Replacing the long-range repulsion in an 11-dot piece of the triangular lattice by a short-range lower bound

The dots, with one orbital each, lie on a triangular grid:

   1   2   3   4
 5       6       7
   8   9      10  11

The 13 nearest-neighbour bonds are 1–2–3–4, 8–9, 10–11, 1–5, 2–6, 3–6, 4–7, 5–8, 6–9, 7–10 and 7–11. The Hamiltonian is H = −t Σ hᵢⱼ + U Σ nᵢ↑nᵢ↓ + Σ Vᵢⱼnᵢnⱼ, where hᵢⱼ = Σσ (c†ᵢσ cⱼσ + h.c.) hops along a bond. Here t = 1 and U = 12, so energies are in units of t. The last sum has each pair of dots once. At r spacings apart, Vᵢⱼ is 3/r rounded to 0.01.

E₀ is the lowest energy of this finite extended Hubbard model with four electrons. How much of the repulsion can a short-range model keep, while staying below it as an operator?

Bounds are rounded outwards (lower ones down, upper ones up), and the uniform repulsion W is rounded down. Errors come from the printed numbers.

Up to one-body terms the repulsion is ½Σᵢⱼ Vᵢⱼnᵢnⱼ, with Vᵢᵢ = U. Some of its rows are:
dot 1: 12.00, 3.00, 1.50, 1.00, 3.00, 1.73, 0.83, 1.73, 1.50, 0.87, 0.69
dot 2: 3.00, 12.00, 3.00, 1.50, 1.73, 3.00, 1.13, 1.50, 1.73, 1.13, 0.87
dot 3: 1.50, 3.00, 12.00, 3.00, 1.13, 3.00, 1.73, 1.13, 1.50, 1.50, 1.13
dot 4: 1.00, 1.50, 3.00, 12.00, 0.83, 1.73, 3.00, 0.87, 1.13, 1.73, 1.50
dot 5: 3.00, 1.73, 1.13, 0.83, 12.00, 1.50, 0.75, 3.00, 1.73, 0.83, 0.65
dot 6: 1.73, 3.00, 3.00, 1.73, 1.50, 12.00, 1.50, 1.73, 3.00, 1.73, 1.13

Put xᵢ = nᵢ − ρᵢ, with ρ = (0.38, 0.3, 0.32, 0.47, 0.4, 0.22, 0.35, 0.43, 0.28, 0.32, 0.53) rounded from the density of H's numerical ground state, so that Σxᵢ = 0; all eigenvalues below are on such neutral vectors. If V − W is positive semidefinite on them, dropping ½x·(V − W)x can only lower the energy. This is Onsager's argument, and it leaves the repulsion W and a one-body potential. The simpler model's ground state, tried in the full H, also gives an upper bound. A uniform on-site W can be as large as V's least eigenvalue, 7.955, whose charge pattern is (0.44, −0.46, 0.13, −0.12, −0.40, 0.35, 0.07, 0.38, −0.35, −0.04, −0.003). With W = 7.95, the dropped term's mean in H's numerical ground state is spread over V's eigenvectors as follows.

eigenvalue v | ⟨x²⟩ along it | ½(v − 7.95)⟨x²⟩
7.955 | 0.3564 | 0.001
8.012 | 0.3609 | 0.011
8.531 | 0.3221 | 0.094
8.716 | 0.3348 | 0.128
8.993 | 0.3451 | 0.180
9.154 | 0.2992 | 0.180
10.793 | 0.1852 | 0.263
11.717 | 0.1490 | 0.281
13.149 | 0.1105 | 0.287
16.234 | 0.0539 | 0.223

A small semidefinite program then chooses, for each of three ranges, a W that is positive semidefinite on neutral vectors and makes that mean nearly least, and V − W ⪰ 0 is checked exactly after rounding. The longest-ranged W is not shown. The table has each entry where some W isn't 0.

dot or pair | V | W on-site | W up to one bond
1 | 12.00 | 8.05 | 10.22
2 | 12.00 | 7.70 | 9.76
3 | 12.00 | 7.91 | 9.26
4 | 12.00 | 8.14 | 9.73
5 | 12.00 | 7.95 | 9.83
6 | 12.00 | 7.58 | 9.25
7 | 12.00 | 7.90 | 10.04
8 | 12.00 | 8.04 | 9.97
9 | 12.00 | 8.20 | 9.95
10 | 12.00 | 8.93 | 9.89
11 | 12.00 | 8.95 | 10.52
1–2 | 3.00 | 0 | 1.28
1–5 | 3.00 | 0 | 1.28
2–3 | 3.00 | 0 | 0.91
2–6 | 3.00 | 0 | 1.00
3–4 | 3.00 | 0 | 0.86
3–6 | 3.00 | 0 | 0.67
4–7 | 3.00 | 0 | 1.02
5–8 | 3.00 | 0 | 1.07
6–9 | 3.00 | 0 | 0.97
7–10 | 3.00 | 0 | 1.18
7–11 | 3.00 | 0 | 1.44
8–9 | 3.00 | 0 | 1.34
10–11 | 3.00 | 0 | 1.33

Each interacting model's energy is certified by Cholesky factorization in every spin sector, in about 1.1 s. The best determinant found, with Sᶻ = 2, gives 1.387, which is 0.570 above the last row's upper bound. Errors are measured from that bound, as shares of this correlation energy.

W | largest eigenvalue of V − W | dropped term's mean in H's state | Σ⟨nᵢ↑nᵢ↓⟩ in the simpler model | E₀ ≥ | E₀ ≤ | lower bound's error
none (Hartree) | 16.23 | 11.654 | 0.51 | −12.959 | 6.072 | 2417%
uniform on-site | 8.28 | 1.648 | 0.05 | −1.027 | 1.058 | 324%
on-site | 7.99 | 1.409 | 0.05 | −0.787 | 1.058 | 281%
up to one bond | 3.80 | 0.422 | 0.03 | 0.368 | 0.847 | 79%
up to two bonds | 1.89 | 0.178 | 0.03 | 0.631 | 0.824 | 33%
all of V | 0.00 | 0.000 | 0.03 | 0.816 | 0.817 | –

Cutting V off in the fluctuations x, while keeping the one-body potential, isn't safe. Taking U alone or U and the bonds' Vᵢⱼ as W leaves least eigenvalues of −4.05 and −4.55 in V − W, and gives energies of about 4.085 and 0.936, both above E₀.